Lower bounds from smaller clusters, for a biexciton with hole mass 3 and electron masses 2 and 1

Four point charges move in continuous three-dimensional space, with H = Σ pᵢ²/2mᵢ + Σᵢ<ⱼ qᵢqⱼ/rᵢⱼ and ħ = 1. Particles 1 to 4 have charges +1, +1, −1, −1 and masses 3, 3, 2, 1. E is the bottom of the spectrum, at zero total momentum, with identical particles symmetric in space. Labels such as 13 name groups of particles. Bound E by splitting H.

Bounds are rounded outwards (lower ones down, upper ones up). Gaps, and percentages of them, come from the printed numbers.

If H is split into pieces, E is at least the sum of their ground energies. An attraction −g/r with kinetic energy νk²/2, where the momentum k is conjugate to the separation, has the ground energy −g²/(2ν). An isolated pair has ν = 1/mᵢ + 1/mⱼ:
attracting pairs | g | ν | energy alone
13, 23 | 1 | 5/6 | −0.6
14, 24 | 1 | 4/3 | −0.375

Drop the repulsions (12, 34) and divide each particle's kinetic energy equally among its attractions. Rounded down, the pairs get ν₁₃ = ν₂₃ = 5/12; ν₁₄ = ν₂₄ = 2/3, so E ≥ −½[2 × 1/(5/12) + 2 × 1/(2/3)] = −3.9000. Better, particle 1 gives 0.87 to 13 and 0.13 to 14; 2 gives 0.87 to 23 and 0.13 to 24; 3 gives 0.5 to 13 and 0.5 to 23; 4 gives 0.5 to 14 and 0.5 to 24. Then ν₁₃ = ν₂₃ = 0.54; ν₁₄ = ν₂₄ = 0.5433, and E ≥ −½[2 × 1/0.54 + 2 × 1/0.5433] ≥ −3.6925.

At zero total momentum p₁ can be eliminated, and any combination Σcₙpₙ with cⱼ − cᵢ = 1 (and c₁ = 0) is conjugate to the separation of i and j. A semidefinite program picks
k₁₃ = 0.59p₂ + p₃ + 0.39p₄, ν₁₃ = 0.658
k₁₄ = 0.35p₂ + 0.23p₃ + p₄, ν₁₄ = 0.848
k₂₃ = −0.59p₂ + 0.41p₃ − 0.2p₄, ν₂₃ = 0.658
k₂₄ = −0.35p₂ − 0.12p₃ + 0.65p₄, ν₂₄ = 0.848
To three decimals, Σνk² is 0.666p₂² + 0.826p₃² + 1.333p₄² + 0.666p₂·p₃ + 0.666p₂·p₄ + 0.663p₃·p₄, and twice the kinetic energy is 0.667p₂² + 0.833p₃² + 1.333p₄² + 0.667p₂·p₃ + 0.667p₂·p₄ + 0.667p₃·p₄. Unrounded, the latter minus the former is positive semidefinite. So E ≥ −½[2 × 1/0.658 + 2 × 1/0.848] ≥ −2.6991.

A triple can also keep part of a repulsion. Each takes a positive part of the kinetic form, which fixes its three ν (rounded here, with their shares of the isolated values; the rest of each is spent in triples that lack that pair). Its energy is at least inf (hφ)/φ for its Hamiltonian h and any φ > 0 (Barta). Here log φ is a polynomial of 255 terms in compactified distances, and Bernstein expansions verify the infimum. With optimized shares:
134 (and likewise 234): potential −0.4/r₁₃ − 0.54/r₁₄ + 0.5/r₃₄, with ν₁₃ = 0.3349 (40%), ν₁₄ = 0.5532 (41%), ν₃₄ = 0.1177 (7.8%). Its pair 14 alone would have −0.2636, and the triple is above −0.26540.
123: potential −0.6/r₁₃ − 0.6/r₂₃ + 0.67/r₁₂, with ν₁₃ = 0.4837 (58%), ν₂₃ = 0.4837 (58%), ν₁₂ = 0.0533 (8.0%). Its pair 13 alone would have −0.3721, and the triple is above −0.38548.
124: potential −0.46/r₁₄ − 0.46/r₂₄ + 0.33/r₁₂, with ν₁₄ = 0.6890 (52%), ν₂₄ = 0.6890 (52%), ν₁₂ = 0.0186 (2.8%). Its pair 14 alone would have −0.1536, and the triple is above −0.22546.
So E ≥ −2 × 0.26540 − 0.38548 − 0.22546 ≥ −1.1418.

Alternatively, keep all six forces. At each distance R of its nuclei, a hydrogen molecule's electrons lie above the clamped curve W(R), which includes 1/R and is bounded below separately. Let −ε(s) be the resulting lower bound on the nuclear motion sk²/2 + W, so that ε(0) = 1.1746. Let 3 and 4 play the molecule's electrons, with an inverse mass of at least a = 0.5, and keep only the relative motion of 1 and 2, whose inverse masses, rounded down, add up to ν = 0.6666. Scaling gives s = ν/a ≥ 1.3, and E ≥ −ε/a = −1.0118/0.5 ≥ −2.0236. Better, give a share θ of the whole potential to this molecule, with a = 0.5, and the rest to a second, of opposite charges, in which 1 and 2 play the electrons, with inverse mass b = 0.3233. What is left lets the nuclei vibrate with s = (0.6666 − 2b)/a ≥ 0.04 and (1.5 − 2a)/b ≥ 1.5. So E ≥ −1.1181θ²/a − 1.0118(1 − θ)²/b, whose maximum, near θ = 0.583, is at least −1.3043. The value ε = 1.0118 isn't set by the well, but is all that is proved about W beyond R = 170.

From above, 200 correlated Gaussians give E ≤ −1.0120, in ball arithmetic. Relative to that energy:
pieces | E ≥ | gap | seconds
pairs, equal shares | −3.9000 | 285% | –
pairs, tuned shares | −3.6925 | 265% | –
pairs, mixed momenta | −2.6991 | 167% | 0.02
triples | −1.1418 | 13% | 52
one hydrogen molecule | −2.0236 | 99.96% | –
two hydrogen molecules | −1.3043 | 29% | –
Thus −1.1418 ≤ E ≤ −1.0120, from the row for triples. Triples close 92% of the gap that pairs leave.

The rest is uncertified. The triples' own trial energies add up to −1.1356, so up to about 4.8% of their gap comes from bounding them, and the rest from the splitting. With the repulsions dropped, the best triples would give about −2.60. In the Gaussian state the repulsion is 0.461 (12) and 0.421 (34), or 52% of the pairs' gap of 1.6871. Each triple's mean in that state exceeds its bound. The last column is the loss, relative to |E|, of the best splitting without that triple and its copies.
triple | mean | excess, over all copies | loss without it
134 (×2) | −0.22772 | 0.07536 | 52%
123 | −0.36168 | 0.02380 | 36%
124 | −0.19491 | 0.03055 | 16%

The relaxations' optimal ⟨1/r⟩, beside the Gaussian state's:
pairs | coupling | pairs' optimum | triples' optimum | Gaussians
12 | +1 | dropped | 0.44 | 0.461
13, 23 | −1 | 1.52 | 0.88 | 0.859
14, 24 | −1 | 1.18 | 0.65 | 0.595
34 | +1 | dropped | 0.35 | 0.421